The low levels of He₄H₃¹⁰⁺ as a piece of the square lattice

Nuclei 1–7, of charges 1, 2, 2, 1, 2, 2, 1, are fixed in the xy plane at (0,1), (1,0), (1,1), (2,1), (3,1), (3,2) and (4,1), in units of 0.6. An electron in ℝ³, at distances r₁, …, r₇ from them, has H = −½Δ − 1/r₁ − 2/r₂ − 2/r₃ − 1/r₄ − 2/r₅ − 2/r₆ − 1/r₇ in atomic units. Which levels lie below −6.48, and in what order?

Bounds are rounded outwards (lower ones down, upper ones up). Gaps come from the printed bounds.

The point group C₂h makes the sites within {1,7}, {2,6} and {3,5} equivalent. Its 4 symmetry sectors are named here by a function that belongs to each, about the centroid, (s) being the invariant one. The second level of (s) is called 2(s). One s orbital on each of the 7 sites spans 4×(s) and 3×(x), and the 21 p orbitals span 6×(s), 8×(x), 4×(z) and 3×(xz).

The table gives the distances Rᵢⱼ and, from their unrounded values, the potential of the other charges Zⱼ and ⟨H⟩ (rounded up) in each nucleus's own 1s orbital.
site | to 1 | to 2 | to 3 | to 4 | to 5 | to 6 | to 7 | Σ Zⱼ/Rᵢⱼ | 1s energy
1 | 0 | 0.849 | 0.6 | 1.2 | 1.8 | 1.90 | 2.4 | 9.11 | −6.86
2 | 0.849 | 0 | 0.6 | 0.849 | 1.34 | 1.70 | 1.90 | 8.89 | −9.97
3 | 0.6 | 0.6 | 0 | 0.6 | 1.2 | 1.34 | 1.8 | 10.4 | −10.9
4 | 1.2 | 0.849 | 0.6 | 0 | 0.6 | 0.849 | 1.2 | 13.0 | −8.40

By Birman–Schwinger, the levels below −(3.6)²/2 are as many as the eigenvalues above 3.6 of Σ ZᵢPᵢₙ/n, where Zᵢ is site i's charge and Pᵢₙ projects on its shell n of Sturmians (hydrogen orbitals with exponent 3.6) in the inner product of −½Δ + 6.48. Past shell N, replacing 1/n by 0 can only lower that count, and by 1/(N+1) only raise it. The larger count is finite once 11/(N+1) < 3.6, from N = 3 on. Interval arithmetic gives these numbers of levels in each sector, and of states in all:
N | (s) | (x) | (z) | others | states | time
2 | ≥1 | ≥1 | ≥0 | ≥0 | ≥2 | 8 ms
3 | 1–4 | 1–3 | 0–1 | 0–1 | 2–9 | 20 ms
4 | 1–3 | 2 | 1 | 0 | 4–6 | 30 ms
6 | 3 | 2 | 1 | 0 | 6 | 70 ms
So exactly 6 states, not counting spin, lie below −6.48.

Moving the exponent from 3.6 until a count changes encloses each level E.
level | N=4 (0.1 s) | N=8 (0.5 s) | N=11 (3.9 s) | functions | last gap/(−E)
1(s) | [−12.9, −11.7] | [−12.654, −12.578] | [−12.640, −12.612] | 1004 | 0.2%
2(s) | [−8.30, −5.85] | [−7.77, −7.63] | [−7.743, −7.704] | 1004 | 0.5%
3(s) | [−7.67, −5.13] | [−7.02, −6.80] | [−6.973, −6.907] | 1004 | 1%
1(x) | [−11.7, −9.5] | [−11.22, −11.07] | [−11.188, −11.143] | 998 | 0.4%
2(x) | [−8.65, −7.32] | [−8.26, −8.14] | [−8.233, −8.197] | 998 | 0.4%
1(z) | [−7.46, −6.77] | [−7.342, −7.319] | [−7.3388, −7.3340] | 770 | 0.07%
Of 11 pairs of levels in different sectors, these columns order 5, 11 and 11. N = 11 proves 1(s) < 1(x) < 2(x) < 2(s) < 1(z) < 3(s).

The first excitation, to 1(x), costs between 1.42 and 1.50.

With all lengths times 2, N = 11 gives 1(s) in [−7.551, −7.470], 1(x) in [−7.31, −7.19], 2(x) in [−5.91, −5.72], 2(s) in [−5.93, −5.78], 1(z) in [−4.811, −4.799] and 3(s) in [−5.53, −5.40]. So on the way 1(z) crosses 3(s).